Building the Kantorovich potential of seven electrons on 8 sites of a body-centred cubic lattice

A finite lattice model has seven electrons, at most two per site. With coordinates in units of 1/√3, the sites are A (1,0,0), B (0,1,1), C (2,1,1), D (1,0,2), E (1,2,2), F (3,2,2), G (0,1,3), H (1,0,4). The Coulomb pair energy 60/r is rounded to w = 60, 52, 37, 31, 30, 26 at squared distances r² = 1, 4/3, 8/3, 11/3, 4, 16/3. A pair on one site has w = 180. The mean occupations are ρ = A 0.6, B 1, C 1.1, D 1.2, E 1.1, F 0.6, G 0.9, H 0.5. A plan is a mixture of configurations (lists of occupied sites) with these means, and V is the least mean repulsion of any plan. No quantum state with these occupations has less.

The pair energies are
    A   B   C   D   E   F   G   H
A 180  60  60  52  37  30  31  26
B     180  52  60  60  31  52  31
C         180  60  60  60  37  31
D             180  52  37  60  52
E                 180  52  60  37
F                     180  31  30
G                         180  60
H                             180

Given any potential u on the sites, call a configuration's repulsion minus its sum of u its net energy. If c is the lowest of the 1016 net energies, averaging gives V ≥ c + Σ u_i ρ_i. Start from the Hartree potential Σ_j w_ij ρ_j, rounded: u = A 396, B 492, C 509, D 533, E 512, F 368, G 460, H 346. The lowest is ABCDEFG, with c = 1034 − 396 − 492 − 509 − 533 − 512 − 368 − 460 = −2236, so V ≥ −2236 + 3300.1 = 1064.1.

If every lowest configuration has at most k electrons in a set S, but ρ(S) > k, raising u on S by δ gains δ(ρ(S) − k), until a fuller configuration ties. Each step scans many sets for an S with a large gain. It lists the configurations that are lowest, then one that ties with them soonest and its present net energy.
1. S = CDE has ρ = 3.4 but gets 3 from ABCDEFG. BCDDEFG has 4 there, at 1213 − 492 − 509 − 533 − 533 − 512 − 368 − 460 = −2194, so δ = 42. Now u = (396, 492, 551, 575, 554, 368, 460, 346), c = −2362, V ≥ 1080.9.
2. S = EH has ρ = 1.6 but gets 1 from ABCDEFG, BCDDEFG. BCCDEGH has 2 there, at 1184 − 492 − 551 − 551 − 575 − 554 − 460 − 346 = −2345, so δ = 17. Now u = (396, 492, 551, 575, 571, 368, 460, 363), c = −2379, V ≥ 1091.1.
3. S = ACDEFH has ρ = 5.1 but gets 5 from ABCDEFG, BCCDEGH, BCDDEFG. ABCDEEH has 6 there, at 1156 − 396 − 492 − 551 − 575 − 571 − 571 − 363 = −2363, so δ = 16. Now u = (412, 492, 567, 591, 587, 384, 460, 379), c = −2459, V ≥ 1092.7.
4. S = FH has ρ = 1.1 but gets 1 from ABCDEEH, ABCDEFG, BCCDEGH, BCDDEFG. BCDEFGH has 2 there, at 1005 − 492 − 567 − 591 − 587 − 384 − 460 − 379 = −2455, so δ = 4. Now u = (412, 492, 567, 591, 587, 388, 460, 383), c = −2463, V ≥ 1093.1.
5. S = ADGH has ρ = 3.2 but gets 3 from ABCDEEH, ABCDEFG, BCCDEGH, BCDDEFG, BCDEFGH. ABCDEGH has 4 there, at 1030 − 412 − 492 − 567 − 591 − 587 − 460 − 383 = −2462, so δ = 1. Now u = (413, 492, 567, 592, 587, 388, 461, 384), c = −2466, V ≥ 1093.3.

The lowest configurations can now be mixed into ρ, and such a plan attains the bound:
probability | configuration | repulsion | sum of u
0.3 | ABCDEFG | 1034 | 3500
0.2 | ABCDEGH | 1030 | 3496
0.2 | BCDDEFG | 1213 | 3679
0.1 | ABCDEEH | 1156 | 3622
0.1 | BCCDEGH | 1184 | 3650
0.1 | BCDEFGH | 1005 | 3471
Hence V = 0.3·1034 + 0.2·1030 + 0.2·1213 + 0.1·1156 + 0.1·1184 + 0.1·1005 = 1093.3, which is 556.37 below the mean field, ½Σ_ij w_ij ρ_i ρ_j = 1649.67. Relative to that 556.37, the gap was 5.2% initially, 2.2% after step 1, 0.11% after step 3 and 0.036% after step 4.

A state with this density exceeds V by its mean net energy above c. The next configurations are BCDDEEH (5 above), ABCDEEG (9 above), BCDEEGH (9 above), BCDDEFH (10 above), ABCDEFH (13 above) and BCDEEFH (15 above). So any state with this density, quantum or classical, whose repulsion is at most 1093.8 has at least 90% of its probability on the six lowest ones.